Quantum bond vibrations in a C₂₁H₁₅⁻ skeleton with one five-membered ring, one six-membered ring and two eight-membered rings

In a Su–Schrieffer–Heeger model without Coulomb terms, 22 π electrons in all, each of spin ½, move on 21 carbon atoms, bonded along 1–2–3–4–5–6–7–8–9–10–11–12–13–14–15–1, 4–14, 6–10, 8–21–20–19–18–17–16–9. The one-electron matrix h has −t on each of the 24 bonds, and each t is the coordinate of its own untruncated oscillator, with the potential (t − 1)²/κ and the quantum ω. In units of an unstrained bond's hopping, κ = 0.5 and ω = 0.1. Enclose the ground energy E, counted from the free oscillators' zero-point energy.

Bounds are rounded outwards (lower ones down, upper ones up), and both terms of a bond's energy are rounded so as to lower it. The tables' gaps come from the printed numbers.

At t = 1, det(x + h) = x(x² − 2)(x¹⁸ − 22x¹⁶ + 199x¹⁴ − 2x¹³ − 960x¹² + 26x¹¹ + 2678x¹⁰ − 126x⁹ − 4370x⁸ + 284x⁷ + 4001x⁶ − 294x⁵ − 1830x⁴ + 106x³ + 314x² + 6x − 10). The occupied Hückel levels are −2.470, −2.211, −1.822, −1.634, −1.468, −1.414, −1.181, −0.973, −0.650, −0.180, 0, which before rounding give −28.007. A Lewis structure that doubles 1–15, 3–4, 5–6, 7–8, 9–10, 11–12, 13–14, 16–17, 18–19, 20–21, at t = 1.5, gives E ≤ −10·2.5 = −25.

At any geometry the electrons' energy is at least −tr|X| + μ, with X = h − μ, and tr|X| ≤ tr(A + XA⁻¹X)/2 for every matrix A > 0. That is quadratic in the t's, so H lies above a set of softened harmonic oscillators. For μ = 0 and a diagonal A, each atom adds −A/2. A bond gains −ct², with c the mean of 1/A on its two atoms, and its ground energy is −c/(1 − κc) + (ω/2)(√(1 − κc) − 1).
A = 2, as in McClelland's bound, gives E ≥ −21·1 − 24(0.6667 + 0.0067) = −37.1616. Better, take A = 1.9 on the 15 atoms with two bonds and 2.3 on the six atoms with three bonds:
ten bonds of type 2–2: c = 10/19, 1 − κc = 14/19, energy −0.7143 − 0.0071
ten bonds of type 2–3: c = 210/437, 1 − κc = 332/437, energy −0.6326 − 0.0065
four bonds of type 3–3: c = 10/23, 1 − κc = 18/23, energy −0.5556 − 0.0058
So E ≥ −(15·1.9 + 6·2.3)/2 − 10·0.7214 − 10·0.6391 − 4·0.5614 = −37.0006.

From above, relaxing the bonds to t = 1 + κp, with p the bond order, moves the levels to −3.13, −2.84, −2.37, −2.15, −1.94, −1.82, −1.51, −1.27, −0.89, −0.27, −0.003, at an elastic cost of 4.215. From the unrounded levels, that determinant gives E ≤ −32.197, and mixing in states with one phonon and one electron–hole pair gives E ≤ −32.270 (30 ms). The unrounded levels' HOMO–LUMO gap goes from 0.239 to 0.371. The tables give upper minus lower bound relative to the upper bound's gain over Hückel, here 4.263. The choice A = |X|, with μ at the Fermi level, makes the inequality exact at one geometry. At the relaxed one its diagonal is 1.74, 1.74, 1.70, 2.01, 1.52, 2.00, 1.59, 1.98, 1.91, 1.94, 1.58, 1.72, 1.57, 2.00, 1.70, 1.63, 1.66, 1.67, 1.64, 1.69, 1.59. The first two rows are worked above, and the last bound is a separate certificate with a full matrix A.
A | E ≥ | gap
a number | −37.1616 | 115%
by number of bonds | −37.0006 | 111%
|X| with every t ≈ 1.29 | no bound: the oscillators are unstable | undefined
|X| at the relaxed geometry | no bound: the oscillators are unstable | undefined
optimized (20 ms) | −32.593 | 7.6%

The optimized A leaves frequencies of 0.46 to 0.88 times ω. Against the determinant it loses 0.396, 11% of that in the potential's minimum and 89% in zero-point energy, while the phonon admixture gains 0.073. Uncertified:
bonds | Hückel p | relaxed t | mean t in the lower bound
1–2 | 0.63 | 1.32 | 1.31
1–15, 2–3 | 0.68 | 1.34 | 1.34
3–4, 14–15 | 0.59 | 1.30 | 1.29
4–5 | 0.51 | 1.23 | 1.25
4–14 | 0.49 | 1.26 | 1.25
5–6 | 0.65 | 1.36 | 1.32
6–7 | 0.55 | 1.26 | 1.27
6–10 | 0.38 | 1.16 | 1.18
7–8 | 0.65 | 1.35 | 1.33
8–9 | 0.36 | 1.16 | 1.19
8–21 | 0.55 | 1.26 | 1.24
9–10 | 0.58 | 1.29 | 1.28
9–16 | 0.58 | 1.30 | 1.27
10–11 | 0.58 | 1.31 | 1.29
11–12 | 0.61 | 1.29 | 1.30
12–13 | 0.68 | 1.36 | 1.34
13–14 | 0.50 | 1.23 | 1.24
16–17 | 0.64 | 1.32 | 1.34
17–18 | 0.62 | 1.31 | 1.28
18–19 | 0.63 | 1.32 | 1.34
19–20 | 0.61 | 1.30 | 1.27
20–21 | 0.65 | 1.34 | 1.35

one change | range of relaxed t | E ≥, relaxed A | E ≥, optimized A | E ≤ | gap
ω = 0.03 | as above | unstable | −32.329 | −32.221 | 2.6%
ω = 0.3 | as above | unstable | −33.224 | −32.387 | 19%
ω = 0.5 | as above | unstable | −33.776 | −32.480 | 29%
ω = 1 | as above | unstable | −34.995 | −32.658 | 50%
κ = 0.1 | 1.03 to 1.07 | −28.939 | −28.935 | −28.860 | 8.8%
κ = 0.2 | 1.07 to 1.14 | −29.868 | −29.855 | −29.712 | 8.4%
κ = 0.3 | 1.10 to 1.21 | −30.797 | −30.770 | −30.565 | 8.0%
κ = 1.2 | 1.32 to 2.00 | unstable | −39.028 | −38.313 | 6.9%
κ = 1.5 | 1.43 to 2.37 | unstable | −41.848 | −41.031 | 6.3%